A Delsarte–Yudin test of an eigenspace embedding of the point graph of a generalized hexagon of order (3, 1) as a ground state of −ln r on S²⁶

N = 52 classical particles lie on the unit sphere in ℝ²⁷, and r is the chord between two. The energy E sums −ln r over all 1326 pairs, and E₀ is its minimum. The candidate is the vertices of the point graph of a generalized hexagon of order (3, 1), which is distance-regular with intersection array {6, 3, 3; 1, 1, 2}, projected on the eigenspace −2 of its adjacency matrix and normalized.

Bounds are rounded outwards (lower ones down, upper ones up). Unlike other decimals, differences from a bound (also as percentages) use its printed value.

A vertex has 6, 18, 27 others at graph distances 1, 2, 3. The eigenvalue equation for the inner products t_i at distance i reads 6t₁ = −2, 1 + 2t₁ + 3t₂ = −2t₁, t₁ + 2t₂ + 3t₃ = −2t₂, so they are −1/3, 1/9, −1/27. Their squares sum to 52/27 over all vertices, which confirms the dimension 52/(52/27) = 27.

With t = x·y = 1 − r²/2, a pair has f(t) = −½ ln(2 − 2t). The zonal polynomials of S²⁶ are P₁ = t, P₂ = (27t² − 1)/26, P₃ = (29t³ − 3t)/26, P₄ = (899t⁴ − 174t² + 3)/728, P₅ = (1023t⁵ − 310t³ + 15t)/728, … Decimals are calculated from unrounded values, and then rounded.
t | partners n | f | P₂ | P₃ | P₄ | P₅
−1/3 | 6 | −0.490415 | 1/13 | −1/351 | −53/7371 | 23/7371
−1/27 | 27 | −0.364757 | −1/27 | 83/19683 | 2017/531441 | −3547/4782969
1/9 | 18 | −0.287682 | −1/39 | −107/9477 | 811/597051 | 3097/1791153
So E/N = ½ Σ n f = −8.9846. The candidate's structure factors S_k = 1 + Σ n P_k are S₁ = 0, S₂ = 0, S₃ = 8468/9477, S₄ = 1.0838, S₅ = 1.0298, so it's a 2-design. Any configuration's S_k are sums of squares, and for h = Σ c_k P_k,
2E/N = 52c₀ − h(1) + Σ n (f − h) + Σ_(k≥1) c_k S_k.
A bound needs h ≤ f and c₁, c₂, … ≥ 0.

Interpolating f at its own −1/3, −1/3, −1/27, −1/27, 1/9, 1/9 gives Newton coefficients −0.490415, 0.375, 0.165689, 0.102022, 0.0811005, 0.0702119, and h = −0.336835 + 0.518513 P₁ + 0.264085 P₂ + 0.169411 P₃ + 0.101473 P₄ + 0.0499651 P₅. It proves E₀/N ≥ −9.1411, and misses the candidate by (c₃S₃ + c₄S₄ + c₅S₅)/2 ≈ 0.16.

In an ideal 2-design, the 51 partners would have Σt = −1, Σt² = 25/27. Radau quadrature puts them at −1 and the root of 675t + 1, that is at −1, −0.0015, with weights 0.93, 50.07. Let h touch f nearby. The divided differences of f at −1, 0, 0 are
order 0: −0.693147, −0.346574, −0.346574
order 1: 0.346574, 0.5
order 2: 0.153426
Newton's products expand as
t + 1 = 1 + P₁
(t + 1)t = 1/27 + P₁ + (26/27) P₂
So h = −0.340891 + 0.5 P₁ + 0.147744 P₂. The slack f − h = (t + 1)t² f⁽³⁾(ξ)/6 is nonnegative, like every derivative of f. Hence E₀/N ≥ (52c₀ − h(1))/2 ≈ (52 × (−0.340891) − 0.306853)/2, and
−9.0166 ≤ E₀/N ≤ −8.9846.

These bounds differ by 0.0320, which is 8.1% of the 0.397 saved over random positions. Of the slack, 54.2% comes from t = −1/3, 5.2% from t = −1/27 and 40.6% from t = 1/9. The candidate is not a ground state: numerical descent reaches a verified E/N ≤ −9.0143, which is below the candidate's E/N by 0.0297, or 93% of the gap. So −9.0166 ≤ E₀/N ≤ −9.0143.

Lower degrees give −9.09 (degree 1, contacts at −0.02).